Pairing of 12 active protons in the orbits above ¹³²Sn: quasi-spin bounds

Above a frozen core, the model keeps four levels (g7/2, d5/2, d3/2, h11/2) at ε = 0, 1, 2.4, 2.8 MeV, with room for 4, 3, 2, 6 time-reversed pairs. Of the 12 protons, one in g7/2 and one in d5/2 stay unpaired (seniority 2), and their fixed energy 1 is left out. With p_j pairs in level j, and S₊ = Σ S_j₊ creating a pair in any state,
H = 2 p₂ + 4.8 p₃ + 5.6 p₄ − G S₊S₋, G = 0.2 MeV.
Bound the lowest energy E in this sector.

Bounds are rounded outwards (lower ones down, upper ones up), and the terms that go into them to the safe side. Gaps come from the printed numbers, unless stated otherwise.

Blocking leaves Ω = 3, 2, 2, 6 places for 5 pairs. The levels are quasi-spins 3/2, 1, 1, 3, with S_j₊S_j₋ = p_j(Ω_j − p_j + 1). The Fermi sea p = (3, 2, 0, 0) gives E ≤ 4 − 0.2·(3·1 + 2·1) = 3. The total quasi-spin is ≤ 13/2, so its Casimir gives S₊S₋ ≤ 5·9 = 45 and E ≥ 4 − 0.2·45 = −5. The state φ that attains 45 fills each level to 5/13, and has energy (5/13)·47.2 − 9 ≤ 9.154.

Cauchy–Schwarz. With weights w = 0.29, 0.24, 0.14, 0.33 of sum 1, S₊S₋ ≤ Σ S_j₊S_j₋/w_j, so H ≥ Σ f_j(p_j) with convex f_j:
f₁ = −(0.2/0.29) p(4 − p), increments −2.069, −0.690, 0.690
f₂ = 2 p − (0.2/0.24) p(3 − p), increments 0.333, 2.000
f₃ = 4.8 p − (0.2/0.14) p(3 − p), increments 1.943, 4.800
f₄ = 5.6 p − (0.2/0.33) p(7 − p), increments 1.964, 3.176, 4.388, 5.600, 6.812, 8.024
The 5 smallest increments end at 1.943 (next: 1.964) and give p = (3, 1, 1, 0), so E ≥ −2.069 + 0.3333 + 1.9428 + 0 ≥ 0.207.

Pair vibrations (RPA). Close the lowest two levels, with five pairs and energy 4. Let b = S_j₋/√Ω_j above and S_j₊/√Ω_j below. Then b†b is at most the number of excitations and [b, b†] ≤ 1, so Bogoliubov's sum of squares for true bosons, if stable, still bounds H from below. Give the bosons the coupling 0.15, and bound the other 0.05 of G by the Casimir. The modes solve
3/z + 2/(z − 2) + 2/(4.8 − z) + 6/(5.6 − z) = 1/0.15.
At z = 2.8223 the left side is at most 1.06297 + 2.43221 + 1.01128 + 2.16007 < 1/0.15, so this chemical potential is stable, and the roots below that are ≤ 0.4729 and 2.8223. Their shifts from the closed levels give the zero-point energy, so E ≥ 4 − (0.4729 − 0) − (2.8223 − 2) − 0.05·45 ≥ 0.454.

Barta. No off-diagonal element of H is positive, so E is at least the least local energy Hψ/ψ of any ψ > 0. With the amplitude Π x_j^p_j on each placement of the 5 pairs, Hψ/ψ = Σ 2ε_j p_j − G[5 + (Σ p_j/x_j)(Σ (Ω_j − p_j) x_j)]. For x = 1, 1, 0.254, 0.222, the five lowest of the 32 fillings p and the highest are
(3, 2, 0, 0): 4 − 0.2·(5 + 5·1.84) ≥ 1.160
(0, 0, 2, 3): 26.4 − 0.2·(5 + 21.3876·5.666) ≥ 1.163
(0, 0, 1, 4): 27.2 − 0.2·(5 + 21.95503·5.698) ≥ 1.180
(0, 0, 0, 5): 28 − 0.2·(5 + 22.5226·5.73) ≥ 1.189
(3, 0, 2, 0): 9.6 − 0.2·(5 + 10.8741·3.332) ≥ 1.353
(0, 2, 0, 3): 20.8 − 0.2·(5 + 15.5136·4.174) ≥ 6.849
So E ≥ 1.160.

Two-level pieces. Write H as a sum of three pieces, each with one step of the spectrum and a share of G, so that E is at least the sum of their minima. With q pairs above level k, a piece is tridiagonal in q, for two quasi-spins that Perron–Frobenius makes maximal.
k | piece | quasi-spins | q | lowest ≥
1 | 2 q − 0.02 S₊S₋ | 3/2, 5 | 2 to 5 | 3.5645
2 | 2.8 q − 0.156 S₊S₋ | 5/2, 4 | 0 to 5 | −1.6842
3 | 0.8 q − 0.024 S₊S₋ | 7/2, 3 | 0 to 5 | −0.4403
Piece 1 has diagonal (3.58, 5.44, 7.38, 9.4) and off-diagonal −0.02·(√72, √112, √90). Shifted by −3.5645, its pivots are 0.0155, 0.0174, 1.25, 5.8 > 0.
Piece 2 has diagonal (−0.78, 0.304, 2.012, 4.344, 7.3, 10.88) and off-diagonal −0.156·(√40, √112, √162, √160, 10). Shifted by 1.6842, its pivots are 0.904, 0.912, 0.706, 0.447, 0.267, 3.4 > 0.
Piece 3 has diagonal (−0.36, 0.272, 1, 1.824, 2.744, 3.76) and off-diagonal −0.024·(√90, √160, √180, 12, √70). Shifted by 0.4403, its pivots are 0.0803, 0.0667, 0.0590, 0.508, 3.02, 4.2 > 0.
Summing all three, E ≥ 1.440.

The projected BCS state (S₁₊ + 0.56 S₂₊ + 0.095 S₃₊ + 0.076 S₄₊)⁵|blocked⟩/5! has a squared norm of about 0.151, the t⁵ coefficient of (1 + t)³ (1 + 0.3136 t)² (1 + 0.009025 t)² (1 + 0.005776 t)⁶. It has ⟨p⟩ ≈ 2.88, 1.75, 0.127, 0.247 and, from unrounded values, Σ 2ε_j⟨p_j⟩ ≤ 5.49382 and ⟨S₊S₋⟩ ≥ 16.29284, so E ≤ 5.49382 − 0.2·16.29284 ≤ 2.2353. Barta's least and greatest local energies Hψ/ψ for a converged ψ > 0 (32 components, 10 ms) give 2.2024 ≤ E ≤ 2.2025, with ⟨p⟩ ≈ 2.87, 1.73, 0.135, 0.262. That upper bound is a gain of 0.7975 MeV on the sea, of which this projected state misses 4.1%.

The column G = 0.2 gives the gap from each lower bound above to 2.2025, as a share of that gain. The other two use their own gains, and retuned, unrounded bounds.
method | G = 0.05 | G = 0.2 | G = 0.8 | time
Casimir | 7415% | 903% | 63% | <1 ms
Cauchy–Schwarz | 1072% | 250% | 54% | 40 ms
bosons | 3.6% | 219% | 35% | 70 ms
Barta | 322% | 131% | 4.2% | 20 ms
two-level pieces | 68% | 96% | 2.2% | 30 ms